Exactly solvable pieces for the spin-1/2 Heisenberg model on the bilayer square lattice, J = (1, 1)

Spins 1/2 sit on the infinite bilayer square lattice. Its 2D cell has two sites (A1, A2), and A1(1,0) is A1 shifted by (1,0) cells. Each cell's five bonds form two symmetry classes:
class 1, J₁ = 1: A1–A1(1,0), A1–A1(0,1), A2–A2(1,0), A2–A2(0,1) (in a layer, making separate nets)
class 2, J₂ = 1: A1–A2 (rungs, making dimers)
H = Σ J Sᵢ·Sⱼ counts each bond once, with ħ = 1. Bound the ground-state energy per site, e.

Decimal bounds are rounded outwards (lower ones down, upper ones up). Gaps and percentages come from the printed numbers.

Let cₖ be the mean of ⟨S·S⟩ over class k. The classes have 2 and 1/2 bonds per site, so e = 2c₁ + (1/2)c₂. An operator inequality on a small piece, averaged over its symmetry copies, constrains c₁ and c₂ in any state. Minimizing e under such constraints gives a lower bound. A piece's sites are numbered as listed, and a sum of spins shares its letter with its quantum number.

Single bonds allow −3/4 ≤ c₁, c₂ ≤ 1/4, so e ≥ −15/8, with the optimum c = (−3/4, −3/4).

Stars.
(a) On the five-arm star {A1, A2, A1(1,0), A1(−1,0), A1(0,1), A1(0,−1)}, K = S₂+…+S₆ and T = S₁+K give S₁·K = (1/2)T(T+1) − (1/2)K(K+1) − 3/8, with minimum −7/4 at (K, T) = (5/2, 2) (next −5/4 at (3/2, 1), then −3/4 at (1/2, 0)). Its bonds 1–3, 1–4, 1–5, 1–6 (class 1) and 1–2 (class 2) give 4c₁ + c₂ ≥ −7/4, which the last optimum's −15/4 violates.
By (a), e = (1/2)(4c₁ + c₂) ≥ −7/8, now at c = (−1/4, −3/4).

Complete multipartite pieces.
(b) On the square {A1, A2(1,0), A2, A1(1,0)} (opposite corners first), K = S₁+S₂, L = S₃+S₄ and T = K+L give K·L = (1/2)T(T+1) − (1/2)L(L+1) − (1/2)K(K+1), with minimum −2 at (K, L, T) = (1, 1, 0) (next −1 at (1, 1, 1)). Its bonds 1–4, 2–3 (class 1) and 1–3, 2–4 (class 2) give 2c₁ + 2c₂ ≥ −2, which the last optimum's −2 just meets.
They gain nothing, as c = (−1/4, −3/4) still satisfies both inequalities kept for these pieces. The other is 4c₁ ≥ −2, from equal weights on the square {A1, A1(1,1), A1(1,0), A1(0,1)} (opposite corners first).

Trial states give upper bounds.
Put A2 down and A1 up, reversing with each step along the first or second axis. Then 4 of 4 and 1 of 1 bonds are antiparallel, so c = (−1/4, −1/4) and e ≤ −5/8 = −0.625.
On each antiparallel bond, with i up and j down, now apply exp(−2iθ SˣᵢSʸⱼ), and write s = sin θ, u = cos θ. These gates commute, and a partner of spin S shortens a site's mean spin by u^(2S). Summing 2S over a site's partners gives m = 5. With g = uᵐ⁻¹, a gated bond's ⟨S·S⟩ is multiplied by gᵢgⱼ + s(gᵢ + gⱼ):
  c₁ = −(1/4)u⁸ − (1/2)su⁴
  c₂ = −(1/4)u⁸ − (1/2)su⁴
At s = 0.21, c ≈ (−0.304676, −0.304676) and e ≤ −0.7616.

Each row keeps the pieces above it, except in the last column. Gaps run from the exact fractions above to the −0.7616 of the gated state, relative to its magnitude.
pieces added | inequalities kept for these pieces (the strongest for each left side) | e ≥ | gap | e ≥ from these and single bonds
single bonds | 4 | −1.8750 | 146% | −1.8750
stars | 5 | −0.8750 | 15% | −0.8750
complete multipartite pieces | 2 | −0.8750 | 15% | −1.2500
The last column also rests on:
  for complete multipartite pieces, e = (1/4)(2c₁ + 2c₂) + (3/8)(4c₁) ≥ −1/2 − 3/4 = −5/4
Of the inequalities kept in all rows together, four aren't printed above, as no bound in the table needs them.

So −0.8750 ≤ e ≤ −0.7616. With e ≤ −0.7616, single bonds and the lettered inequalities force −0.500 ≤ c₁ ≤ −0.193.

Varying J₂ alone also uses:
  4c₁ ≥ −3/2, from equal weights on the four-arm star {A1, A1(1,0), A1(−1,0), A1(0,1), A1(0,−1)}
The bound is then a broken line:
J₂ | optimal c | e ≥
0 to 1 | (−3/8, −1/4) | −3/4 − (1/8)J₂
1 to 2 | (−1/4, −3/4) | −1/2 − (3/8)J₂